Levels of a sum of two powers, bounded by its classical partition function

In the continuum in three dimensions, H = −∇² + V(r) (ħ = 1, mass ½), with V(r) = r^(3/2) + r. Bound the lowest level E for ℓ = 0, 1, 2, 4, 5, 9 and 10, from integrals of the Boltzmann factor e^(−tV). Errors, in brackets, are relative to the kinetic energy.

Bounds are rounded outwards (lower ones down, upper ones up). Errors come from the printed numbers, unless stated otherwise.

Dividing out r^ℓ makes each of these levels a ground state in D = 3 + 2ℓ dimensions. There the classical partition function is Z = cJ/t^(D/2), with J = ∫r^(D−1) e^(−tV) dr and c = 2^(1−D)/Γ(D/2). Golden–Thompson gives e^(−tE) ≤ Z for every t (Symanzik's bound). One can instead bound the kinetic energy by the density's entropy (log-Sobolev), and then use Gibbs' variational principle. That raises the bound to E ≥ (D ln(e/2) − ln Z)/t, which is exact for an oscillator. For comparison, Hardy's inequality gives E ≥ min[V + 0.25(D − 2)²/r²]. From above, ψ = e^(−tV/2) has the energy ⟨V⟩ + 0.25t²⟨V′²⟩, where V′ = 1 + 1.5√r. Integrals are enclosed in interval arithmetic, and errors are measured from the middle of a validated node count's interval.

For ℓ = 0, D = 3, c = 1/(2√π) and 3.9010 < E < 3.9011, with a kinetic energy near 1.51.
- Hardy's inequality gives the minimum of V + 0.25/r², at r ≈ 0.61, so E ≥ 1.75 (142%).
- Symanzik, at t = 1.3: J ≈ 0.09866 and ln Z ≈ −3.975, so E ≥ 3.05 (56%).
- Log-Sobolev, at t = 1: J ≈ 0.18416, so tE is at least about 0.9206 + 2.9575, and E ≥ 3.878 (1.5%). Numerically, Gibbs' step causes 80% of the unrounded error.
- The trial state, at t = 0.96: ⟨V⟩ ≈ 2.4622 and ⟨V′²⟩ ≈ 6.65182, so E ≤ 3.995 (6.2%).

The log-Sobolev bound in the other sectors:
ℓ | c | t | J | ln Z | lower
1 | 1/(12√π) | 1.1 | 0.19396 | −4.9357 | 5.881 (1.0%)
2 | 1/(120√π) | 1.15 | 0.41369 | −6.7317 | 7.721 (0.71%)
4 | 1/(30240√π) | 1.25 | 4.9517 | −10.5168 | 11.113 (0.46%)
5 | 1/(665280√π) | 1.3 | 23.2864 | −12.53783 | 12.713 (0.38%)
9 | 1/(670442572800√π) | 1.4 | 107850 | −19.7480 | 18.708 (0.23%)
10 | 1/(28158588057600√π) | 1.43 | 1112340 | −21.73252 | 20.132 (0.22%)

The other two lower bounds, the trial state's upper bound, and the true level with its uncertified kinetic energy:
ℓ | Hardy | Symanzik | trial state | E between | ⟨T⟩
1 | 4.07 (79%) | 4.63 (55%) | 5.987 (3.6%) | 5.9043 and 5.9044 | 2.31
2 | 6.06 (55%) | 6.06 (55%) | 7.818 (2.5%) | 7.7426 and 7.7427 | 3.04
4 | 9.61 (35%) | 8.72 (55%) | 11.200 (1.5%) | 11.1332 and 11.1333 | 4.41
5 | 11.26 (29%) | 9.96 (55%) | 12.798 (1.3%) | 12.7322 and 12.7323 | 5.05
9 | 17.39 (18%) | 14.64 (55%) | 18.781 (0.74%) | 18.7253 and 18.7254 | 7.48
10 | 18.84 (16%) | 15.75 (55%) | 20.204 (0.68%) | 20.1494 and 20.1495 | 8.06

Hardy beats Symanzik for ℓ = 4, 5, 9 and 10, but never beats log-Sobolev here.